Casimir bounds for Fe₈ as an 8-site fragment of the square lattice

All 8 sites are Fe³⁺ (s = 5/2). H = Σ J Sᵢ·Sⱼ over 9 bonds (model values, cm⁻¹):
J = 40 on 1–2, 5–8
J = 10 on 2–3, 2–5, 3–4, 3–6, 4–7, 5–6, 6–7
Bound E₀, the lowest of its 1,679,616 energies, by splitting H into solvable pieces.

Bounds are rounded outwards (lower ones down, upper ones up). Gaps, the slack and its shares come from the printed numbers.

If H is a sum of pieces, E₀ is at least the sum of their lowest eigenvalues. S(A) sums the spins on the sites A, so S(A)² = Σ s(s+1) + 2Σ Sᵢ·Sⱼ. Two such spins of sizes a and b, coupled to c (written a ⊗ b → c), have S(A)·S(B) = [c(c+1) − a(a+1) − b(b+1)]/2. Images are under (1 8)(2 5)(3 6)(4 7).

Minimizing each bond, E₀ ≥ −2×40×(5/2)×(5/2 + 1) − 7×10×(5/2)×(5/2 + 1) = −1312.5. That would need S₂·S(1,3,5) = −3×8.75 = −26.25, below its minimum −21.25.

A star is a site with some of its neighbours. A linear program shares the couplings among stars:
  5 S₂·S(1,3,5) ≥ −5×(5/2)×(15/2 + 1) = −106.25; likewise S₅·S(2,6,8)
  5 S₃·S(2,4,6) ≥ −5×(5/2)×(15/2 + 1) = −106.25; likewise S₆·S(3,5,7)
  5 S₄·S(3,7) ≥ −5×(5/2)×(5 + 1) = −75; likewise S₇·S(4,6)
  35 S₁·S₂ ≥ −35×(5/2)×(5/2 + 1) = −306.25; likewise S₅·S₈
Pairs in several pieces get their full J: 35 + 5 = 40 on 1–2; 2×5 = 10 on 2–3, 2–5, 3–4, 3–6, 4–7 (and pairs equivalent by symmetry). So E₀ ≥ −2×106.25 − 2×106.25 − 2×75 − 2×306.25 = −1187.5. Bicliques such as S(2,6)·S(3,5) gain nothing.

Any state's mean energy bounds E₀ from above. A collinear state with 2, 4, 6, 8 down satisfies every bond and gives −2×250 − 7×62.5 = −937.5. In a coupled state Sᵢ acts as gᵢS(A) (projection theorem), with g = 1 at first. Joining A to B adds the energy K times the product S(A)·S(B), where K = Σ J gᵢgⱼ over the bonds between them:
  Align S(1,3) to 5: g = 1/2.
  Align S(6,8) to 5: g = 1/2.
  S(1,3) with S₂, 5 ⊗ 5/2 → 5/2: product (8.75 − 30 − 8.75)/2 = −15, K = 40×(1/2) + 10×(1/2) = 25, energy −375; g scales by (30 − 15)/8.75 = 12/7 and −5/7.
  S(1,2,3) with S₇, 5/2 ⊗ 5/2 → 5: product (30 − 8.75 − 8.75)/2 = 6.25, K = 0, energy 0; g scales by 1/2 and 1/2.
  S(1,2,3,7) with S₄, 5 ⊗ 5/2 → 5/2: product (8.75 − 30 − 8.75)/2 = −15, K = 10×(3/7) + 10×(1/2) = 65/7, energy −975/7; g scales by (30 − 15)/8.75 = 12/7 and −5/7.
  S(1,2,3,4,7) with S₅, 5/2 ⊗ 5/2 → 5: product (30 − 8.75 − 8.75)/2 = 6.25, K = 10×(−30/49) = −300/49, energy −1875/49; g scales by 1/2 and 1/2.
  S(1…5,7) with S(6,8), 5 ⊗ 5 → 0: product (0 − 30 − 30)/2 = −30, K = 10×(18/49)×(1/2) + 10×(1/2)×(1/2) + 40×(1/2)×(1/2) + 10×(3/7)×(1/2) = 1615/98, energy −24225/49.
So E₀ ≤ −375 − 975/7 − 1875/49 − 24225/49 = −51300/49, with S = 0.

method | certified E₀ | relative gap to −1111.9
9 bonds | ≥ −1312.5 | 18%
+ 18 stars | ≥ −1187.5 | 6.8%
+ 2 bicliques | ≥ −1187.5 | 6.8%
+ mixtures of S(A)², S(B)², S(A)·S(B) (<0.1 s) | ≥ −1187.5 | 6.8%
SDP, ⟨O†O⟩ ≥ 0 for O linear in the spins (16 moments, <0.1 s) | ≥ −1312.6 | 18%
SDP, O quadratic (230 moments, 0.1 s) | ≥ −1115.2 | 0.30%
collinear | ≤ −937.5 | 16%
coupled | ≤ −1046.9 | 5.8%
matrix-product state (80 multiplets kept, S = 0, 0.6 s) | ≤ −1111.9 | 0

Uncertified ⟨Sᵢ·Sⱼ⟩, averaged over images, in the matrix-product state (coupled state in brackets): −8.17 (−7.50) on 1–2, −5.80 (−7.50) on 2–3, −5.18 (−3.83) on 2–5, −7.23 (−6.43) on 3–4, −7.11 (−5.51) on 3–6, −7.53 (−7.50) on 4–7. The last split's slack, −1111.9 + 1187.5 = 75.6, divides among its pieces by how far their means in that state (from unrounded correlations) exceed their minima:
piece | mean | minimum | share with images
35 S₁·S₂ | −285.8 | −306.25 | 54%
5 S₂·S(1,3,5) | −95.7 | −106.25 | 28%
5 S₃·S(2,4,6) | −100.7 | −106.25 | 15%
5 S₄·S(3,7) | −73.8 | −75 | 3%